Quantum bond vibrations in an acyclic C₁₄H₁₆ skeleton

In a Su–Schrieffer–Heeger model without Coulomb terms, 14 π electrons in all, each of spin ½, move on 14 carbon atoms, bonded along 1–2–3–4–5–6–7–8–9–10–11–12, 5–14, 8–13. The one-electron matrix h has −t on each of the 13 bonds, and each t is the coordinate of its own untruncated oscillator, with the potential (t − 1)²/κ and the quantum ω. In units of an unstrained bond's hopping, κ = 0.6 and ω = 0.1. Enclose the ground energy E, counted from the free oscillators' zero-point energy.

Bounds are rounded outwards (lower ones down, upper ones up), and both terms of a bond's energy are rounded so as to lower it. The tables' gaps come from the printed numbers.

At t = 1, det(x + h) = (x³ − 3x − 1)(x³ − 3x + 1)(x⁴ + x³ − 3x² − x + 1)(x⁴ − x³ − 3x² + x + 1). The occupied Hückel levels are −2.095, −1.879, −1.532, −1.356, −0.738, −0.477, −0.347, which before rounding give −16.849. A Lewis structure that doubles 1–2, 3–4, 5–14, 6–7, 8–13, 9–10, 11–12, at t = 1.6, gives E ≤ −7·2.6 = −18.2.

At any geometry the electrons' energy is at least −tr|X|, with X = h − μ, and tr|X| ≤ tr(A + XA⁻¹X)/2 for every matrix A > 0. That is quadratic in the t's, so H lies above a set of softened harmonic oscillators. For μ = 0 and a diagonal A, each atom adds −A/2. A bond gains −ct², with c the mean of 1/A on its two atoms, and its ground energy is −c/(1 − κc) + (ω/2)(√(1 − κc) − 1).
A = 2, as in McClelland's bound, gives E ≥ −14·1 − 13(0.7143 + 0.0082) = −23.3925. Better, take A = 1.5 on the four atoms with one bond, 2 on the eight atoms with two bonds and 2.5 on the two atoms with three bonds:
two bonds of type 1–2: c = 7/12, 1 − κc = 13/20, energy −0.8975 − 0.0097
two bonds of type 1–3: c = 8/15, 1 − κc = 17/25, energy −0.7844 − 0.0088
five bonds of type 2–2: c = 1/2, 1 − κc = 7/10, energy −0.7143 − 0.0082
four bonds of type 2–3: c = 9/20, 1 − κc = 73/100, energy −0.6165 − 0.0073
So E ≥ −(4·1.5 + 8·2 + 2·2.5)/2 − 2·0.9072 − 2·0.7932 − 5·0.7225 − 4·0.6238 = −23.0085.

From above, relaxing the bonds to t = 1 + κp, with p the bond order, moves the levels to −2.82, −2.56, −2.16, −1.89, −1.18, −0.84, −0.65, at an elastic cost of 3.728. From the unrounded levels, that determinant gives E ≤ −20.491, and mixing in states with one phonon and one electron–hole pair gives E ≤ −20.521 (30 ms). The unrounded levels' HOMO–LUMO gap goes from 0.695 to 1.307. The tables give upper minus lower bound relative to the upper bound's gain over Hückel, here 3.672. The choice A = |X|, with μ at the Fermi level, makes the inequality exact at one geometry. At the relaxed one its diagonal is 1.42, 1.91, 1.79, 1.75, 2.18, 1.77, 1.77, 2.18, 1.75, 1.79, 1.91, 1.42, 1.28, 1.28. The first two rows are worked above, and each later bound is a separate certificate with a full matrix A.
A | E ≥ | gap
a number | −23.3925 | 78%
by number of bonds | −23.0085 | 68%
|X| with every t ≈ 1.39 | −21.168 | 18%
|X| at the relaxed geometry | −20.652 | 3.6%
optimized (40 ms) | −20.651 | 3.5%

At the relaxed geometry the comparison potential touches the true one and is convex, so for classical nuclei that geometry is the global minimum (to 10⁻⁶ in energy). The optimized A leaves frequencies of 0.65, 0.65, 0.68, 0.68, 0.71, 0.74, 0.75, 0.78, 0.80, 0.84, 0.84, 0.85, 0.86 times ω. Against the determinant it loses 0.160, 0.82% of that in the potential's minimum and 99.18% in zero-point energy, while the phonon admixture gains 0.030. Uncertified:
bonds | Hückel p | relaxed t | mean t in the lower bound
1–2, 11–12 | 0.87 | 1.55 | 1.54
2–3, 10–11 | 0.48 | 1.24 | 1.24
3–4, 9–10 | 0.80 | 1.52 | 1.51
4–5, 8–9 | 0.44 | 1.22 | 1.22
5–6, 7–8 | 0.43 | 1.22 | 1.22
5–14, 8–13 | 0.78 | 1.51 | 1.50
6–7 | 0.82 | 1.52 | 1.51

one change | range of relaxed t | E ≥, relaxed A | E ≥, optimized A | E ≤ | gap
ω = 0.03 | as above | −20.540 | −20.540 | −20.500 | 1.1%
ω = 0.3 | as above | −20.973 | −20.962 | −20.575 | 10%
ω = 0.5 | as above | −21.294 | −21.263 | −20.621 | 17%
ω = 1 | as above | −22.096 | −21.984 | −20.716 | 33%
κ = 0.1 | 1.04 to 1.09 | −17.479 | −17.479 | −17.450 | 4.8%
κ = 0.2 | 1.08 to 1.18 | −18.109 | −18.109 | −18.056 | 4.4%
κ = 0.3 | 1.12 to 1.27 | −18.742 | −18.741 | −18.666 | 4.1%
κ = 1.2 | 1.37 to 2.13 | −24.537 | −24.536 | −24.332 | 2.7%
κ = 1.5 | 1.43 to 2.43 | −26.510 | −26.508 | −26.279 | 2.4%